Exact dimer ground states of a spin-½ chain with one dimer and a lone spin per cell

Each cell n ∈ ℤ has spins aₙ, bₙ and cₙ of length ½ (ħ = 1), in that order. With Tₙ = aₙ + bₙ,

H = D + λV, D = Σₙ 0.5 Tₙ², V = Σₙ [cₙ·Tₙ₊₁ + 2 cₙ·Tₙ + 2 aₙ₊₁·Tₙ].

Singlets on these dimers have energy 0. Bracket the range −λ₋ ≤ λ ≤ λ₊ in which no state is lower.

Bounds are rounded outwards (lower ones down, upper ones up). Percentages come from the printed bounds.

If C is a spin, or a sum of spins, outside a dimer of total spin T, and has length at most ℓ, then −r T²/2 ≤ C·T ≤ ℓ T²/2, with r = 1 for ℓ = ½ and ℓ + 1 otherwise, the triplet being the worst case. H ≥ 0 as long as each dimer's term in D pays for its terms in λV.

For λ > 0, the terms of V, grouped by dimer, obey (cₙ₋₁ + cₙ + aₙ₊₁)·Tₙ + (cₙ + aₙ₊₁)·Tₙ ≥ −(5/2 + 2) Tₙ²/2, so λ₊ ≥ 2/9. H is also the sum of the translates of

0.1 T₁² + 0.4 T₂² + λ[c₁·T₂ + 0.3 c₁·T₁ + 1.7 c₂·T₂ + 1.05 a₂·T₁ + 0.95 a₃·T₂],

which on a₁…a₃ first turns negative at |λ| = 0.2588 for total spin ½, 0.2610 for 3/2 and 0.5946 for 5/2 (and no sooner for any other), so λ₊ ≥ 0.258.

Any state with ⟨λV⟩ < 0 wins once |λ| > ⟨D⟩/|⟨V⟩|. Trial states that gained little or nothing are left out. As a product state that repeats every two cells, couple a₁ with c₁ to a singlet, so that ⟨a₁·c₁⟩ = −3/4; likewise b₁ with a₂; likewise b₂ with c₂. Per cell this has ⟨D⟩ = 3/4 and ⟨V⟩ = −9/4, so λ₊ ≤ 1/3. The best state of a finite run, with singlets and unpolarized lone spins elsewhere, gives λ₊ ≤ 2/7 on c₁…b₃ (total spin 0), 0.2800 on c₁…c₃ (½), 0.2759 on c₁…b₄ (½), 0.2755 on c₁…c₄ (1) and 0.2747 on c₁…b₅ (0). Matrix-product states of bond dimension χ give λ₊ ≤ 0.3513/1.2808 ≤ 0.2743 (χ = 16). The shares printed above for a₁…a₃ are rounded, so its optimized bound below is higher. Sharing each term among its copies in a cluster, equally or optimally, gives these lower bounds on λ₊:

best cluster tried of each length | equal shares | optimized | short of 0.2743 by | time
c₁…a₃ | 0.233 | 0.233 | 15% | 0.02 s
b₁…a₃ | 0.233 | 0.233 | 15% | 0.02 s
a₁…a₃ | 0.1999 | 0.259 | 5.6% | 0.03 s
c₁…a₄ | 0.233 | 0.260 | 5.2% | 0.04 s
b₁…a₄ | 0.233 | 0.260 | 5.2% | 0.05 s
a₁…a₄ | 0.217 | 0.2666 | 2.8% | 0.1 s
c₁…a₅ | 0.233 | 0.2668 | 2.7% | 0.6 s
b₁…a₅ | 0.233 | 0.2668 | 2.7% | 2 s

So 0.2668 ≤ λ₊ ≤ 0.2743. The lower bound comes from the row c₁…a₅, and the upper from the state with χ = 16, by separate certificates that are not printed.

For λ < 0, the terms of −V, grouped by dimer, obey −(cₙ₋₁ + cₙ + aₙ₊₁)·Tₙ − (cₙ + aₙ₊₁)·Tₙ ≥ −(3/2 + 1) Tₙ²/2, so λ₋ ≥ 2/5.

As a product state that repeats every cell, point a₁, b₁, c₁ up. Per cell this has ⟨D⟩ = 1 and ⟨V⟩ = 5/2, so λ₋ ≤ 2/5. So λ₋ = 2/5 exactly.